Casimir bounds for Cr₉ as a strip of 7 edge-sharing triangles

All 9 sites are Cr³⁺ (s = 3/2). H = Σ J Sᵢ·Sⱼ over 15 bonds (model values, cm⁻¹):
J = 20 on 1–2, 2–3, 3–4, 4–5, 5–6, 6–7, 7–8, 8–9
J = 6 on 1–3, 2–4, 3–5, 4–6, 5–7, 6–8, 7–9
Bound E₀, the lowest of its 262,144 energies, by splitting H into solvable pieces.

Bounds are rounded outwards (lower ones down, upper ones up). Gaps, the slack and its shares come from the printed numbers.

If H is a sum of pieces, E₀ is at least the sum of their lowest eigenvalues. S(A) sums the spins on the sites A, so S(A)² = Σ s(s+1) + 2Σ Sᵢ·Sⱼ. Two such spins of sizes a and b, coupled to c (written a ⊗ b → c), have S(A)·S(B) = [c(c+1) − a(a+1) − b(b+1)]/2. Images are under (1 9)(2 8)(3 7)(4 6).

Minimizing each bond, E₀ ≥ −8×20×(3/2)×(3/2 + 1) − 7×6×(3/2)×(3/2 + 1) = −757.5. That would need S₃·S(1,2,4,5) = −4×3.75 = −15, below its minimum −10.5.

A star is a site with some of its neighbours. A linear program shares the couplings among stars:
  3 S₃·S(1,2,4,5) ≥ −3×(3/2)×(6 + 1) = −31.5; likewise S₇·S(5,6,8,9)
  3 S₅·S(3,4,6,7) ≥ −3×(3/2)×(6 + 1) = −31.5
  6 S₄·S(2,3,5) ≥ −6×(3/2)×(9/2 + 1) = −49.5; likewise S₆·S(5,7,8)
  3 S₄·S(3,5,6) ≥ −3×(3/2)×(9/2 + 1) = −24.75; likewise S₆·S(4,5,7)
  3 S₁·S(2,3) ≥ −3×(3/2)×(3 + 1) = −18; likewise S₉·S(7,8)
  17 S₂·S(1,3) ≥ −17×(3/2)×(3 + 1) = −102; likewise S₈·S(7,9)
  8 S₄·S(3,5) ≥ −8×(3/2)×(3 + 1) = −48; likewise S₆·S(5,7)
Pairs in several pieces get their full J: 17 + 3 = 20 on 1–2, 2–3; 2×3 = 6 on 1–3, 3–5, 4–6; 8 + 6 + 2×3 = 20 on 3–4, 4–5 (and pairs equivalent by symmetry). So E₀ ≥ −2×31.5 − 31.5 − 2×49.5 − 2×24.75 − 2×18 − 2×102 − 2×48 = −579. No weights do better: ⟨Sᵢ·Sⱼ⟩ = −3.75 on 1–2, 8–9; −2.25 on 1–3, 2–3, 2–4, 4–6, 6–8, 7–8, 7–9; −3.375 on 3–4, 6–7; −2.625 on 3–5, 4–5, 5–6, 5–7 obeys all such inequalities at this energy. But it makes S(3,4,5)² = 11.25 + 2×(−3.375 − 2×2.625) = −6, below its minimum 0.75.

Adding triangles:
  3 S(1,2,3)² ≥ 3×(1/2)×(3/2) = 2.25; likewise S(7,8,9)²
  8 S₂·S(1,3) ≥ −8×(3/2)×(3 + 1) = −48; likewise S₈·S(7,9)
  3 S(2,3,4)² ≥ 3×(1/2)×(3/2) = 2.25; likewise S(6,7,8)²
  3 S(3,4,5)² ≥ 3×(1/2)×(3/2) = 2.25; likewise S(5,6,7)²
  8 S₄·S(3,5) ≥ −8×(3/2)×(3 + 1) = −48; likewise S₆·S(5,7)
  3 S(4,5,6)² ≥ 3×(1/2)×(3/2) = 2.25
  6 S₁·S₂ ≥ −6×(3/2)×(3/2 + 1) = −22.5; likewise S₈·S₉
Pairs in several pieces get their full J: 8 + 2×6 = 20 on 1–2, 2–3, 3–4, 4–5 (and pairs equivalent by symmetry). Subtract the squares' s(s+1) terms, 63×3.75 = 236.25. So E₀ ≥ 2×2.25 − 2×48 + 2×2.25 + 2×2.25 − 2×48 + 2.25 − 2×22.5 − 236.25 = −457.5. Bicliques such as S(1,4)·S(2,3) gain nothing.

S(A)², S(B)² and S(A)·S(B) commute, so mixed pieces are solvable too, bonded or not:
  6 S₂·S(1,3,4) + 1.75 S(1,3,4)² is least at 3/2 ⊗ 5/2 → 1: 6×(−5.25) + 1.75×8.75 = −16.1875 [2 images]
  1.9 S(3,6)·S(4,5) + 0.3 S(3,6)² + 1.9 S(4,5)² is least at 3 ⊗ 2 → 1: 1.9×(−8) + 0.3×12 + 1.9×6 = −0.2 [2 images]
  −3.5 S₁·S(3,4) + 2.6 S(3,4)² is least at 3/2 ⊗ 1 → 5/2: −3.5×1.5 + 2.6×2 = −0.05 [2 images]
  14 S₂·S(1,3) + 3 S(1,3)² is least at 3/2 ⊗ 3 → 3/2: 14×(−6) + 3×12 = −48 [2 images]
  −0.6 S₃·S(5,6) + 0.25 S(5,6)² is least at 3/2 ⊗ 1 → 5/2: −0.6×1.5 + 0.25×2 = −0.4 [2 images]
  9.4 S₄·S(3,5) + 2.35 S(3,5)² is least at 3/2 ⊗ 3 → 3/2: 9.4×(−6) + 2.35×12 = −28.2 [2 images]
  4.4 S₅·S(4,6) + 1.1 S(4,6)² is least at 3/2 ⊗ 3 → 3/2: 4.4×(−6) + 1.1×12 = −13.2
Pairs in several pieces get their full J: 14 + 6 = 20 on 1–2, 2–3; 6 + 3.5 − 3.5 = 6 on 1–3; 3.5 − 3.5 = 0 on 1–4; 9.4 + 5.2 + 3.5 + 1.9 = 20 on 3–4; 4.7 + 1.9 − 0.6 = 6 on 3–5; 0.6 − 0.6 = 0 on 3–6; 9.4 + 4.4 + 3.8 + 1.9 + 0.5 = 20 on 4–5; 2.2 + 2×1.9 = 6 on 4–6 (and pairs equivalent by symmetry). Subtract the squares' s(s+1) terms, 54.3×3.75 = 203.625. So E₀ ≥ −2×16.1875 − 2×0.2 − 2×0.05 − 2×48 − 2×0.4 − 2×28.2 − 13.2 − 203.625 = −402.9.

Any state's mean energy bounds E₀ from above. A collinear state with 2, 4, 6, 8 down frustrates 1–3, 2–4, 3–5, 4–6, 5–7, 6–8, 7–9 and gives −8×45 + 7×13.5 = −265.5. In a coupled state Sᵢ acts as gᵢS(A) (projection theorem), with g = 1 at first. Joining A to B adds the energy K times the product S(A)·S(B), where K = Σ J gᵢgⱼ over the bonds between them:
  S₈ with S₉, 3/2 ⊗ 3/2 → 1: product (2 − 3.75 − 3.75)/2 = −2.75, K = 20, energy −55; g scales by 1/2 and 1/2.
  S₆ with S(8,9), 3/2 ⊗ 1 → 5/2: product (8.75 − 3.75 − 2)/2 = 1.5, K = 6×(1/2) = 3, energy 4.5; g scales by (3.75 + 1.5)/8.75 = 3/5 and 2/5.
  S(6,8,9) with S₇, 5/2 ⊗ 3/2 → 1: product (2 − 8.75 − 3.75)/2 = −5.25, K = 20×(3/5) + 20×(1/5) + 6×(1/5) = 17.2, energy −90.3; g scales by (8.75 − 5.25)/2 = 7/4 and −3/4.
  S₅ with S(6,7,8,9), 3/2 ⊗ 1 → 1/2: product (0.75 − 3.75 − 2)/2 = −2.5, K = 20×(21/20) + 6×(−3/4) = 16.5, energy −41.25; g scales by (3.75 − 2.5)/0.75 = 5/3 and −2/3.
  S₄ with S(5…9), 3/2 ⊗ 1/2 → 1: product (2 − 3.75 − 0.75)/2 = −1.25, K = 20×(5/3) + 6×(−7/10) = 437/15, energy −437/12; g scales by (3.75 − 1.25)/2 = 5/4 and −1/4.
  S₃ with S(4…9), 3/2 ⊗ 1 → 1/2: product (0.75 − 3.75 − 2)/2 = −2.5, K = 20×(5/4) + 6×(−5/12) = 22.5, energy −56.25; g scales by (3.75 − 2.5)/0.75 = 5/3 and −2/3.
  S₁ with S(3…9), 3/2 ⊗ 1/2 → 2: product (6 − 3.75 − 0.75)/2 = 0.75, K = 6×(5/3) = 10, energy 7.5; g scales by (3.75 + 0.75)/6 = 3/4 and 1/4.
  S(1,3…9) with S₂, 2 ⊗ 3/2 → 1/2: product (0.75 − 6 − 3.75)/2 = −4.5, K = 20×(3/4) + 20×(5/12) + 6×(−5/24) = 265/12, energy −99.375.
So E₀ ≤ −55 + 4.5 − 90.3 − 41.25 − 437/12 − 56.25 + 7.5 − 99.375 < −366.59, with S = 1/2.

method | certified E₀ | relative gap to −387.15
15 bonds | ≥ −757.50 | 95.7%
+ 65 stars | ≥ −579.00 | 50%
+ 7 triangles | ≥ −457.50 | 18%
+ 6 bicliques | ≥ −457.50 | 18%
13 pieces as above | ≥ −402.90 | 4.1%
best mixed pieces found (0.5 s) | ≥ −401.69 | 3.8%
SDP, ⟨O†O⟩ ≥ 0 for O linear in the spins (20 moments, <0.1 s) | ≥ −447.15 | 15%
SDP, O quadratic (366 moments, 0.2 s) | ≥ −390.95 | 0.98%
collinear | ≤ −265.50 | 31%
coupled | ≤ −366.59 | 5.3%
matrix-product state (80 multiplets kept, S = 3/2, 1 s) | ≤ −387.15 | 0

Uncertified ⟨Sᵢ·Sⱼ⟩, averaged over images, in the matrix-product state (coupled state in brackets): −3.21 (−3.06) on 1–2, 1.72 (0.10) on 1–3, −2.44 (−1.46) on 2–3, 1.29 (0.84) on 2–4, −2.87 (−3.14) on 3–4, 1.53 (1.46) on 3–5, −2.71 (−2.35) on 4–5, 1.35 (0.88) on 4–6. The last split's slack, −387.15 + 402.9 = 15.75, divides among its pieces by how far their means in that state (from unrounded correlations) exceed their minima:
piece | mean | minimum | share with images
−3.5 S₁·S(3,4) + 2.6 S(3,4)² | 2.32 | −0.05 | 30%
6 S₂·S(1,3,4) + 1.75 S(1,3,4)² | −14.35 | −16.1875 | 23%
14 S₂·S(1,3) + 3 S(1,3)² | −46.4 | −48 | 20%
1.9 S(3,6)·S(4,5) + 0.3 S(3,6)² + 1.9 S(4,5)² | 0.51 | −0.2 | 9%
−0.6 S₃·S(5,6) + 0.25 S(5,6)² | 0.15 | −0.4 | 7%
9.4 S₄·S(3,5) + 2.35 S(3,5)² | −27.69 | −28.2 | 6%
4.4 S₅·S(4,6) + 1.1 S(4,6)² | −12.62 | −13.2 | 4%
Rounding makes the shares total 99%.